The equation of state of the spinless model with two repulsions on the dimerized chain

Spinless fermions move on an infinite one-dimensional lattice with sites A and B in each cell. Each cell's bonds, with the far end's cell offset in brackets, are of three types:
  α (strong): A–B, with t = 1, V = 6
  β (weak): B–A(1), with t = 0.8, V = 4.8
  γ (farther pairs): A–A(1), B–B(1), with t = 0, V = 3
Each site has four bonds.

  H = Σ_bonds [−t T_ij + V n_i n_j],

with T_ij = c†_i c_j + h.c. and n_i = c†_i c_i. Let e(n) be the ground-state energy per site at n fermions per site. What do bounds on it prove about the chemical potential, the charge gap at n = 1/2 and phase separation?

Bounds are rounded outwards (lower ones down, upper ones up), the lines' intercepts down and trial values Φ up; a tiny safety margin can shift even round values. Percentages come from the printed numbers.

Lower bounds come from Anderson's argument. In a symmetry-averaged state equivalent terms have equal means, so one cell of H − μ Σ n_i has the same mean as any cluster operator h with the same total coefficient for each type of term. That mean is at least the lowest level of h over all particle numbers. All sites are equivalent. The coefficients are optimized on the sites A0 B0 A1 B1 A2 B2, and then on A0 B0 A1 B1 A2 B2 A3 B3 A4 B4 A5 B5 A6, in 3 s a point. Sites are named by position, so B1 is site B of cell 1. Upper bounds are from matrix-product states of bond dimension up to 56. The gap between the two is given relative to the energy that the upper bound gains over uncorrelated sites, filled at random.

At n = 1/2, with sites numbered from 1 as listed, the coefficients on six sites, at μ = 8.04, round to
  h = −0.48(T_12 + T_56)/2 − 0.52 T_34 − 0.8(T_23 + T_45)/2 + 0.22(n_1 n_2 + n_5 n_6)/2 + 5.78 n_3 n_4 + 4.8(n_2 n_3 + n_4 n_5)/2 + 1.06(n_1 n_3 + n_4 n_6)/2 + 4.94(n_2 n_4 + n_3 n_5)/2 − 0.4(n_1 + n_6)/2 − 4.74(n_2 + n_5)/2 − 10.94(n_3 + n_4)/2.
With 0, 1, 2, … fermions the lowest levels are about 0.00, −6.03, −6.37, −6.448, −6.13, −5.55, 0.72. The proved minimum gives e ≥ [−6.4478 + 8.04]/2 = 0.7961.

The table's other lower bounds, including all those on 13 sites, come from separate certificates that are not shown. Unless stated otherwise, what follows uses the better lower bound in each row. Each certificate holds at every density, as a line of slope μ below e(n).
n | lower bound, 6 sites | lower bound, 13 sites | upper bound | uncorrelated sites | gap | the better bound's line
1/6 | −0.3001 | −0.2801 | −0.2754 | 0.2333 | 0.92% | −0.0688 − 1.268n
1/4 | −0.3666 | −0.3413 | −0.3324 | 0.5250 | 1.0% | −0.3716 + 0.121n
1/3 | −0.2637 | −0.2017 | −0.1888 | 0.9333 | 1.1% | −1.4854 + 3.851n
1/2 | 0.7961 | 0.8108 | 0.8111 | 2.1000 | 0.023% | −3.3907 + 8.403n
2/3 | 2.5363 | 2.5983 | 2.6112 | 3.7333 | 1.1% | −6.0337 + 12.948n
3/4 | 3.8334 | 3.8587 | 3.8676 | 4.7250 | 1.0% | −8.6506 + 16.679n
5/6 | 5.2999 | 5.3199 | 5.3246 | 5.8333 | 0.92% | −9.7368 + 18.068n
Exactly, e(0) = 0 and e(1) = 8.4.

Since e is convex, its slopes on either side of n lie between those of any chords to a lower and a higher density. The best chords give:
  n = 1/6: μ ≥ (−0.2801 − 0)/(1/6) ≥ −1.69 and μ ≤ (−0.3324 + 0.2801)/(1/12) ≤ −0.62
  n = 1/4: μ ≥ (−0.3413 + 0.2754)/(1/12) ≥ −0.80 and μ ≤ (−0.1888 + 0.3413)/(1/12) ≤ 1.83
  n = 1/3: μ ≥ (−0.2017 + 0.3324)/(1/12) ≥ 1.56 and μ ≤ (0.8111 + 0.2017)/(1/6) ≤ 6.08
  n = 1/2: μ ≥ (0.8108 + 0.1888)/(1/6) ≥ 5.99 and μ ≤ (2.6112 − 0.8108)/(1/6) ≤ 10.81
  n = 2/3: μ ≥ (2.5983 − 0.8111)/(1/6) ≥ 10.72 and μ ≤ (3.8676 − 2.5983)/(1/12) ≤ 15.24
  n = 3/4: μ ≥ (3.8587 − 2.6112)/(1/12) ≥ 14.97 and μ ≤ (5.3246 − 3.8587)/(1/12) ≤ 17.60
  n = 5/6: μ ≥ (5.3199 − 3.8676)/(1/12) ≥ 17.42 and μ ≤ (8.4 − 5.3199)/(1/6) ≤ 18.49
The charge gap at n = 1/2, the jump of the slope, is at most 10.81 − 5.99 = 4.82. Chords cannot show that it is positive.

If two densities coexist, e is linear between them. That rules out these pairs, and any that enclose them:
  0 and 1/4: mixed with weights 1/3 and 2/3, they have energy at least −0.2276, but e(1/6) ≤ −0.2754;
  1/6 and 1/3: mixed with weights 1/2 and 1/2, they have energy at least −0.2409, but e(1/4) ≤ −0.3324;
  1/4 and 1/2: mixed with weights 2/3 and 1/3, they have energy at least 0.0427, but e(1/3) ≤ −0.1888;
  1/3 and 2/3: mixed with weights 1/2 and 1/2, they have energy at least 1.1983, but e(1/2) ≤ 0.8111;
  1/2 and 3/4: mixed with weights 1/3 and 2/3, they have energy at least 2.8427, but e(2/3) ≤ 2.6112;
  2/3 and 5/6: mixed with weights 1/2 and 1/2, they have energy at least 3.9591, but e(3/4) ≤ 3.8676;
  3/4 and 1: mixed with weights 2/3 and 1/3, they have energy at least 5.3724, but e(5/6) ≤ 5.3246.

At a given μ the density minimizes e − μn. A line a + sn and a trial value Φ of e − μn then require a + (s − μ)n ≤ Φ.
  At μ = 2.5 the state with n = 1/3 reaches −1.0221, so n ≥ (−1.0221 + 0.3716)/(0.121 − 2.5) ≥ 0.27 and n ≤ (−1.0221 + 1.4854)/(3.851 − 2.5) ≤ 0.35.
  At μ = 6.5 the state with n = 1/2 reaches −2.4389, so n ≥ (−2.4389 + 1.4854)/(3.851 − 6.5) ≥ 0.35 and n ≤ (−2.4389 + 3.3907)/(8.403 − 6.5) ≤ 0.51.
  At μ = 10.5 the state with n = 1/2 reaches −4.4389, so n ≥ (−4.4389 + 3.3907)/(8.403 − 10.5) ≥ 0.49 and n ≤ (−4.4389 + 6.0337)/(12.948 − 10.5) ≤ 0.66.
  At μ = 14 the state with n = 2/3 reaches −6.7221, so n ≥ (−6.7221 + 6.0337)/(12.948 − 14) ≥ 0.65 and n ≤ (−6.7221 + 8.6506)/(16.679 − 14) ≤ 0.72.